Two unequal rooms joined by one door

The hard box 0 < x < 10, 0 < y < 9 has a thin hard wall at x = 6, open for 0 < y < 3. Bound the lowest levels of the continuum −∇².

Bounds, including those on the lowest level's shift, are rounded outwards (lower ones down, upper ones up). Gaps, percentages and the shift come from the printed numbers.

Without the wall, the first levels are 181π²/8100 = 0.2205 and 106π²/2025 = 0.5166. With the door shut, the first is 13π²/324 = 0.396003. At energy E, the mode sin qy with q = mπ/9 has κ = √(q² − E), and with unit value at the wall and zero at both ends, its slope drops there by D = κ(coth 6κ + coth 4κ).

Weinstein's method lowers the levels by relaxing ψ = 0 on the wall to the single condition ∫gψ dy = 0. Take g = 6 on (3, 3.25) and 1 on (3.25, 9), so that G = ∫g sin qy dy = [6 cos(3q) − 5 cos(13q/4) − cos(9q)]/q. At E = 0.376:

m | κ | D | G | G²/D ≤
1 | 0.504136i | −4.5383 | 5.4056 | −6.438
2 | 0.33375 | 0.7296 | −1.126 | 1.738
3 | 0.8489 | 1.700 | −0.163 | 0.016
4 | 1.2544 | 2.509 | −2.243 | 2.006
5 | 1.634 | 3.268 | −0.055 | 0.001
6 | 2.0026 | 4.005 | 0.320 | 0.026
7 | 2.3653 | 4.731 | 1.815 | 0.697
8 | 2.7244 | 5.449 | 0.250 | 0.012
9 | 3.081 | 6.162 | −0.466 | 0.036
10 | 3.4364 | 6.873 | −1.636 | 0.390

The later terms add at most 1.378, for a total of at most −0.138. A negative total means that the constraint removes the one level below E, so λ₁ ≥ 0.376. From above, let ψ solve −∇²ψ = Eψ in each room. Across the door it is piecewise linear, with 0 at the ends and 1 at 1.5 and 1 at 2.5. Its transform is F = [2/3 sin(3q/2) + 2 sin(5q/2) − 2 sin(3q)]/q². At E = 0.386:

m | κ | D | F | F²D ≤
1 | 0.513958i | −9.146 | 1.0946 | −10.95
2 | 0.3184 | 0.7052 | 1.672 | 1.98
3 | 0.8430 | 1.688 | 1.520 | 3.90
4 | 1.2504 | 2.501 | 0.834 | 1.74
5 | 1.631 | 3.262 | 0.061 | 0.02
6 | 2.000 | 4.000 | −0.395 | 0.63
7 | 2.363 | 4.726 | −0.404 | 0.78
8 | 2.7225 | 5.445 | −0.131 | 0.10
9 | 3.0795 | 6.159 | 0.135 | 0.12
10 | 3.435 | 6.870 | 0.200 | 0.28

The later terms add at most 1.18, for a total of at most −0.22. This has the sign of ∫|∇ψ|² − Eψ², so λ₁ ≤ 0.386. With several functions of each kind the sums become matrices, whose negative eigenvalues count the levels. The first row below starts afresh, with a constant g on each piece of wall and a single hat function in each door, and later rows subdivide these, most finely near the wall's tips.

functions g, ψ | λ₁ | λ₂ | λ₃ | λ₄ | λ₁'s gap/shift | time
1, 1 | 0.362 to 0.389 | 0.556 to 0.694 | 0.740 to 0.754 | 0.90 to 1.02 | 237% | 0.1 s
4, 3 | 0.3832 to 0.3853 | 0.6645 to 0.6742 | 0.7459 to 0.7534 | 0.976 to 0.995 | 18% | 0.1 s
8, 7 | 0.38438 to 0.38476 | 0.6693 to 0.6713 | 0.7526 to 0.7534 | 0.9885 to 0.9910 | 3.3% | 0.1 s
16, 15 | 0.384582 to 0.384618 | 0.6702 to 0.6704 | 0.7532 to 0.7534 | 0.9898 to 0.9901 | 0.32% | 0.2 s

The shift of λ₁ from the shut room is 0.01138 to 0.01143, and the table divides by the first. That is 6.5% of what removing the wall would give, with 33% of it open.